Casimir inequalities for a spin-(½, 1, ½) Heisenberg strip with three sites, one square and three pentagons per cell

Each cell n ∈ ℤ has spins aₙ, bₙ and cₙ of lengths ½, 1 and ½ (ħ = 1), and

H = Σₙ [aₙ·bₙ + bₙ·cₙ₊₁ + aₙ·cₙ + cₙ·aₙ₊₁ + cₙ·aₙ₊₂].

Bound the ground-state energy per cell, e, in exact rationals by adding angular momenta.

Bounds and percentage ranges are rounded outwards (lower ends down, upper ends up), but a fraction's decimal after ≈ is rounded to the nearest. The gap and percentages come from the printed bounds.

Averaged over n, let x = ⟨aₙ·bₙ + bₙ·cₙ₊₁⟩/2, y = ⟨aₙ·cₙ⟩, z = ⟨cₙ·aₙ₊₁⟩ and u = ⟨cₙ·aₙ₊₂⟩, so that e = 2x + y + z + u. A block here is two groups of spins, with one coupling inside each and one between them. The pairs in a group of total length A add up to [A(A + 1) − Σs(s + 1)]/2, and groups of lengths A ≥ B have a scalar product in [−B(A + 1), AB]. A block's lowest level, averaged over its images under the lattice's symmetries, is a linear inequality on the means, and a linear program combines these.

Single bonds give x ≥ −1, y ≥ −3/4, z ≥ −3/4 and u ≥ −3/4, so e ≥ −2 − 3/4 − 3/4 − 3/4 = −17/4 = −4.25.

Blocks of three spins:
- a₁·(b₁ + c₁) ≥ −½×(3/2 + 1), so x + y ≥ −5/4 (the last optimum had −7/4).
- a₂·(c₁ + b₂) ≥ −½×(3/2 + 1), so x + z ≥ −5/4 (was −7/4).
- a₃·(c₁ + b₃) ≥ −½×(3/2 + 1), so x + u ≥ −5/4 (was −7/4).
- c₁·(a₁ + a₂) ≥ −½×(1 + 1), so y + z ≥ −1 (was −3/2).
Then e = (1/2)(x + y) + (1/2)(x + z) + (x + u) + (1/2)(y + z) ≥ −5/8 − 5/8 − 5/4 − 1/2 = −3. An optimal point is x = −3/4, y = −1/2, z = −1/2, u = −1/2.

Blocks of four spins:
- a₃·(c₁ + c₂ + b₃) ≥ −½×(2 + 1), so x + z + u ≥ −3/2 (was −7/4).
Then e = (x + y) + (x + z + u) ≥ −5/4 − 3/2 = −11/4 = −2.75. An optimal point is x = −1, y = −1/4, z = −1/4, u = −1/4. Such blocks of five or six gain nothing in x, y, z and u alone.

Bring in the uncoupled p = ⟨bₙ·cₙ + bₙ·aₙ₊₁⟩/2, which must cancel in the end:
- With b₁ + c₁ of length ½ or 3/2, 3 a₁·(b₁ + c₁) + b₁·c₁ is at least −9/4 − 1 = −13/4 or −15/4 + 1/2 = −13/4, so 3x + 3y + p ≥ −13/4.
- With c₁ + a₂ of length 0 or 1, −b₁·(c₁ + a₂) + c₁·a₂ is at least 0 − 3/4 = −3/4 or −1 + 1/4 = −3/4, so z − 2p ≥ −3/4.
Then e = (1/3)(3x + 3y + p) + (5/6)(x + z + u) + (1/6)(x + u) + (1/6)(z − 2p) ≥ −13/12 − 5/4 − 5/24 − 1/8 = −8/3 ≈ −2.6667. An optimal point is x = −11/12, y = −1/4, z = −1/4, u = −1/3, p = 1/4.

Bring in the uncoupled q = ⟨bₙ·aₙ₊₂ + cₙ·bₙ₊₁⟩/2, r = ⟨aₙ·aₙ₊₁ + cₙ·cₙ₊₁⟩/2 and t = ⟨bₙ·aₙ₊₃ + cₙ·bₙ₊₂⟩/2, which must cancel in the end:
- With c₁ + b₂ + c₂ of length 0, 1 or 2, 4 a₂·(c₁ + b₂ + c₂) + c₁·b₂ + c₁·c₂ + b₂·c₂ is at least 0 − 7/4 = −7/4, −4 − 3/4 = −19/4 or −6 + 5/4 = −19/4, so 4x + 4y + 4z + p + q + r ≥ −19/4.
- a₃·(c₁ + b₃ + c₃) ≥ −½×(2 + 1), so x + y + u ≥ −3/2.
- With a₂ + c₂ of length 0 or 1, (b₁ + b₂)·(a₂ + c₂) + 3 a₂·c₂ is at least 0 − 9/4 = −9/4 or −3 + 3/4 = −9/4, so 2x + 3y + 2p ≥ −9/4.
- With c₁ + a₃ and a₂ + b₂ of lengths (0, ½), (0, 3/2), (1, ½) or (1, 3/2), −6 (c₁ + a₃)·(a₂ + b₂) + 3 c₁·a₃ + 4 a₂·b₂ is at least 0 − 9/4 − 4 = −25/4, 0 − 9/4 + 2 = −1/4, −3 + 3/4 − 4 = −25/4 or −9 + 3/4 + 2 = −25/4, so 4x − 6z + 3u − 6p − 6q − 6r ≥ −25/4.
- With c₁ + c₂ + b₃ of length 0, 1 or 2, 4 a₃·(c₁ + c₂ + b₃) + c₁·c₂ + c₁·b₃ + c₂·b₃ is at least 0 − 7/4 = −7/4, −4 − 3/4 = −19/4 or −6 + 5/4 = −19/4, so 4x + 4z + 4u + q + r + t ≥ −19/4.
- c₁·b₃ ≤ ½×1, so t ≤ 1/2.
Then e = (13/102)(4x + 4y + 4z + p + q + r) + (1/102)(x + y + u) + (35/306)(3x + 3y + p) + (7/153)(2x + 3y + 2p) + (1/18)(4x − 6z + 3u − 6p − 6q − 6r) + (7/34)(4x + 4z + 4u + q + r + t) − (7/34)t ≥ −247/408 − 1/68 − 455/1224 − 7/68 − 25/72 − 133/136 − 7/68 = −386/153 ≈ −2.5229. An optimal point is x = −29/34, y = −19/68, z = −26/153, u = −25/68, p = 5/34, q = 4/17, r = 47/612, t = 1/2.

All two-group blocks of up to six among nine consecutive spins (ordered a₁, b₁, c₁, a₂, …), with 17 unknowns, give e ≥ −2.4603 from 15 inequalities, a separate certificate that is not printed. The uncoupled p, q, r and t were picked with hindsight, by trying subsets of the means in this program's certificate.

From above, take products of blocks in which two groups at full length are coupled to their least total spin. The projection theorem gives the moments, and a bond between blocks has their product. Periods of 1, 2 and 3 cells were searched.
- Single spins, repeated every two cells: point a₁, b₂, c₂ up and b₁, c₁, a₂ down. Then x = −1/2, y = −1/4, z = 1/4 and u = −1/4, so e ≤ −5/4 = −1.25.
- Pairs, repeated every two cells: couple b₁ with c₂ to total spin ½, pointing down, so that ⟨b₁·c₂⟩ = −1, ⟨bᶻ₁⟩ = −2/3 and ⟨cᶻ₂⟩ = 1/6; likewise b₂ with a₂, pointing up; point a₁ up and c₁ down. Then x = (−2×1/3 − 2×1)/4 = −2/3, y = (−1/4 − 1/36)/2 = −5/36, z = 1/12 and u = (−1/4 − 1/36)/2 = −5/36, so e ≤ −55/36 ≈ −1.5278.
- Up to five spins, repeated every cell: couple a₁ + c₂ (spin 1) with b₁ to a singlet, so that, for example, ⟨a₁·b₁⟩ = −1. Then x = −1, y = 0, z = 0 and u = 0, so e ≤ −2.

Numerically, locally translation-invariant density matrices on 9 spins certify e ≥ −2.275 (0.5 s for the best cluster tried), and a matrix-product state of bond dimension 32 certifies e ≤ −2.203 (2 s). The gap between the rational bounds −2.4603 (from all two-group blocks) and −2 is 0.460, about 21% of |e| ≈ 2.203. By the numerical bounds, the rational lower bound's own error is 40 to 56% of that gap.

The matrix-product state has x = −0.905, y = −0.103, z = −0.146, u = −0.143, p = 0.078, q = 0.156, r = 0.012 and t = 0.176 (uncertified). Its excess over −386/153 is the sum of each inequality's slack times its multiplier:

inequality | slack | multiplier | product
4x + 4y + 4z + p + q + r ≥ −19/4 | 0.380 | 13/102 | 0.048
x + y + u ≥ −3/2 | 0.349 | 1/102 | 0.003
3x + 3y + p ≥ −13/4 | 0.304 | 35/306 | 0.035
2x + 3y + 2p ≥ −9/4 | 0.287 | 7/153 | 0.013
4x − 6z + 3u − 6p − 6q − 6r ≥ −25/4 | 1.601 | 1/18 | 0.089
4x + 4z + 4u + q + r + t ≥ −19/4 | 0.318 | 7/34 | 0.065
t ≤ 1/2 | 0.324 | 7/34 | 0.067

These products, from the rounded means, add up to 0.320.

With coupling J on the u bonds, e = 2x + y + z + Ju. Leaving out the uncoupled pairs, the inequalities above give:

J | optimal x, y, z, u | e ≥
0 to 2 | −1, −1/4, −1/4, −1/4 | −5/2 − (1/4)J
2 to 4 | −1/2, −1/4, −1/4, −3/4 | −3/2 − (3/4)J